Frustrating spins 1/2 on an 8-site fragment of the face-centred cubic lattice

All 8 sites have spin s = 1/2. H = Σ J Sᵢ·Sⱼ over 11 bonds:
J = 1 on 1–3, 2–5, 3–4, 3–6, 5–6, 5–7, 5–8
J = x on 1–4, 6–7, 6–8, 7–8
As x rises from 0, bound the first point x* at which the ground state's total spin changes.

Bounds are rounded outwards (lower ones down, upper ones up), and the intercepts and slopes of the states' lines are rounded up. Percentages come from the printed bounds.

Write H = A + xB. For x ≤ 0, Lieb–Mattis applies to the sublattices {1,2,4,6,7,8} and {3,5}, of spins 6×1/2 = 3 and 2×1/2 = 1, so S = 2. Let E be the lowest energy with S = 2, and F that of the other 4 sectors. Certified diagonalization (<0.1 s) gives, at x = 0:
S | multiplets | energy ≥ | slope ⟨B⟩ ≤
0 | 14 | −2.316 | −0.071
1 | 28 | −2.549 | 0.739
2 | 20 | −2.711 | 0.954
3 | 7 | −0.813 | 0.983
4 | 1 | 1.749 | 1.001

Split B into solvable pieces, with S(…) summing spins:
  0.5 S(6,7,8)² ≥ 0.5×(1/2)×(3/2) = 0.375
  S₁·S₄ ≥ −(1/2)×(1/2 + 1) = −0.75
Subtract the squares' s(s+1) terms, 1.5×0.75 = 1.125. So B ≥ 0.375 − 0.75 − 1.125 = −1.5. By Weyl, F ≥ −2.549 − 1.5x while E's state at x = 0 gives E ≤ −2.71 + 0.954x, so x* ≥ 0.161/2.454 ≥ 0.0656.

E and F are concave, so they lie above their chords and below their states' lines ⟨A⟩ + x⟨B⟩. The spin holds while one of E's lines is under F's chords, and has changed once one of F's lines is under E's chords. A coarse scan first finds the spin changed at x = 0.5, so start there.
x = 0.5: E ≥ −2.245 with line −2.694 + 0.899x, and F ≥ −2.447 (S = 0) with line −2.261 − 0.369x.
  −2.71 + 0.954x minus F's chord is −0.161 at 0 and 0.214 at 0.5, so x* ≥ 0.5×0.161/0.375 ≥ 0.21.
  −2.261 − 0.369x minus E's chord is 0.45 at 0 and −0.2005 at 0.5, so x* ≤ 0.5×0.45/0.6505 ≤ 0.35.
x = 0.3: E ≥ −2.428 with line −2.706 + 0.929x, and F ≥ −2.405 (S = 1) with line −2.449 + 0.149x.
  [0, 0.3] is safe: at worst, at 0.3, −2.427 < −2.405.
  −2.706 + 0.929x minus F's chord is −0.0223 at 0.3 and 0.2055 at 0.5, so x* ≥ 0.3 + 0.2×0.0223/0.2278 ≥ 0.319.
  −2.449 + 0.149x minus E's chord is 0.0237 at 0.3 and −0.1295 at 0.5, so x* ≤ 0.3 + 0.2×0.0237/0.1532 ≤ 0.331.
x = 0.34: E ≥ −2.3909 with line −2.7047 + 0.9233x, and F ≥ −2.4007 (S = 1) with line −2.421 + 0.0598x.
  −2.7047 + 0.9233x minus F's chord is −0.02271 at 0.3 and 0.009922 at 0.34, so x* ≥ 0.3 + 0.04×0.02271/0.032632 ≥ 0.3278.
  −2.421 + 0.0598x minus E's chord is 0.02494 at 0.3 and −0.009768 at 0.34, so x* ≤ 0.3 + 0.04×0.02494/0.034708 ≤ 0.3288.

So 0.3278 ≤ x* ≤ 0.3288. The width is 0.31% of the lower end, and Weyl's bound reached 20% of that end. To first order in x, S = 0 would cross at (−2.316 + 2.711)/(0.954 + 0.071) ≈ 0.385. Classical spins start to cant near 0.333. Further diagonalization finds a ground state with S = 1 at x = 0.33; S = 0 at x = 0.5, 1, 1.5, 2, 3, 5 and 10.